A dilute three-dimensional Bose gas with a hard core and two repulsive steps

Spinless bosons fill space, with ħ = mass = 1 and a pair potential v(r) that is infinite for r < 0.4, 100 up to r = 0.8, 0.25 up to r = 1 and 0 beyond. We bound the ground-state energy per particle, e, in the thermodynamic limit, at the densities n = 0.00005, n = 2×10⁻⁷, n = 2×10⁻¹² and n = 10⁻²⁰.

Bounds on e are rounded outwards (lower ones down, upper ones up), and the gaps between them come from the printed numbers. Each k² is rounded down.

Solve ∇²f = vf outwards, with sinh(κr)/r and cosh(κr)/r, κ = √v: κ = 10 gives f′/f = 8.757 at r = 0.8 and κ = 0.5 gives f′/f = 2.358 at r = 1. Matching 1 − a/r gives the scattering length a = 2.358/3.358 = 0.7022. Energies marked * are in units of the dilute limit, 2πna.

Dyson's lemma. If −∇²f + vf = k²f has f > 0 and f′ ≥ 0 up to R, then integrating along rays in the other particles' Voronoi cells gives H ≥ k²X/2, where X counts the particles with a neighbour within R. The others form a packing, so their share is at most √2/(nR³) (Hales), and e ≥ k²(1 − share)/2.

From above, take such an f with f′(b) just above 0, scaled to 1 from b on. Its product over pairs has e = (n/2)∫g(v − ½∇²ln f) (Jackson–Feenberg). The bracket is nonnegative, and as f ≤ 1 the pair distribution obeys g ≤ f²/(1 − h)², with h = n∫(1 − f²). So e ≤ e₂/(1 − h)², where e₂ = (n/2)∫(f′² + vf²).

Quantity | n = 0.00005 | n = 2×10⁻⁷ | n = 2×10⁻¹² | n = 10⁻²⁰
na³ | 0.0000173 | 6.92×10⁻⁸ | 6.92×10⁻¹³ | 3.46×10⁻²¹
R | 38 | 230 | 12000 | 7×10⁶
k² | 0.0000397 | 1.74×10⁻⁷ | 1.21×10⁻¹² | 6.14×10⁻²¹
packed share | 0.5155 | 0.5812 | 0.409 | 0.4123
e* ≥ | 0.0435 | 0.0412 | 0.0405 | 0.0408
b | 15 | 80 | 4000 | 2×10⁶
h | 0.02035 | 0.00227 | 0.0000565 | 7.07×10⁻⁸
e₂* | 1.05900 | 1.0106 | 1.0002 | 1.0000
e* ≤ | 1.1035 | 1.0153 | 1.0004 | 1.0001

Cells (Lieb–Yngvason). In Neumann cells of side ℓ, keep a share η of the kinetic energy, with gap Δ = ηπ²/(2ℓ²), and turn the rest into UX, with U = (1 − η)k²/2. In the constant state |0⟩ of p particles, let q be the chance that a pair is within R, and q₀ ≤ 1 its value without walls. Then ⟨X⟩ ≥ x = p(q/q₀)(1 − (1 − q₀)^(p−1)), and counting pairs gives ⟨X²⟩/⟨X⟩ ≤ w = min(p, p(p − 1)q[2 + (p − 2)(4q₀ + (p − 3)q)]/x). Since X ≥ X|0⟩⟨0|X/⟨X⟩, the cell's energy Eₚ is at least the smaller root of E² − (Δ + Uw)E + ΔUx, and E₁ = 0. If Eₚ ≥ μp − c up to a p at which Eₚ ≥ μp, superadditivity extends that to all p, and e ≥ μ − c/(nℓ³). The tables show a few p, and their x, w and Eₚ* use unrounded inputs.

n = 0.00005: ℓ = 35, R = 15, k² = 0.00068 and η = 0.33 give Δ* = 6.03, U* = 1.03 and q = 0.1929. Take μ* = 0.3023.
p | 2 | 4 | 6
x | 0.3857 | 1.635 | 3.035
w | 2.000 | 4.000 | 6.000
Eₚ* | 0.3084 | 1.127 | 1.814
Eₚ* − μ*p | −0.2962 | −0.0822 | 0.0002
The worst of all p ≤ 6 is p = 1, so e* ≥ 0.3023 − 0.3023/2.14375, which certifies 0.161.

n = 2×10⁻⁷: ℓ = 270, R = 73, k² = 0.00000551 and η = 0.31 give Δ* = 23.8, U* = 2.15 and q = 0.05985. Take μ* = 0.5417.
p | 2 | 4 | 10 | 16
x | 0.1197 | 0.6604 | 3.908 | 8.403
w | 2.000 | 3.026 | 10.00 | 16.00
Eₚ* | 0.2200 | 1.161 | 4.960 | 8.686
Eₚ* − μ*p | −0.8634 | −1.0058 | −0.457 | 0.0188
The worst of all p ≤ 16 is p = 4, so e* ≥ 0.5417 − 1.0058/3.9366, which certifies 0.286.

n = 2×10⁻¹²: ℓ = 21000, R = 2300, k² = 1.73×10⁻¹⁰ and η = 0.12 give Δ* = 152, U* = 8.63 and q = 0.004850. Take μ* = 1.190.
p | 2 | 9 | 18 | 35 | 51
x | 0.009700 | 0.3426 | 1.421 | 5.277 | 10.84
w | 2.000 | 2.404 | 3.674 | 8.584 | 16.53
Eₚ* | 0.07519 | 2.641 | 10.77 | 36.51 | 60.81
Eₚ* − μ*p | −2.30481 | −8.069 | −10.65 | −5.14 | 0.12
The worst of all p ≤ 51 is p = 18, so e* ≥ 1.190 − 10.65/18.522, which certifies 0.615.

n = 10⁻²⁰: ℓ = 2.5×10⁷, R = 790000, k² = 4.27×10⁻¹⁸ and η = 0.025 give Δ* = 4470, U* = 47.2 and q = 0.0001275. Take μ* = 1.7950.
p | 2 | 78 | 156 | 396 | 636
x | 0.0002551 | 0.7621 | 3.052 | 19.44 | 49.40
w | 2.000 | 2.781 | 5.138 | 22.53 | 55.79
Eₚ* | 0.011785 | 35.200 | 140.81 | 881.23 | 2071.2
Eₚ* − μ*p | −3.578215 | −104.81 | −139.21 | 170.41 | 929.58
The worst of all p ≤ 636 is p = 156, so e* ≥ 1.7950 − 139.21/156.25, which certifies 0.904.

Result | n = 0.00005 | n = 2×10⁻⁷ | n = 2×10⁻¹² | n = 10⁻²⁰
e* ≥, cells reoptimized for Temple's Ux(Δ − Uw)/(Δ − Ux) | 0.137 | 0.254 | 0.605 | 0.903
best gap/upper bound | 85% | 72% | 39% | 9.6%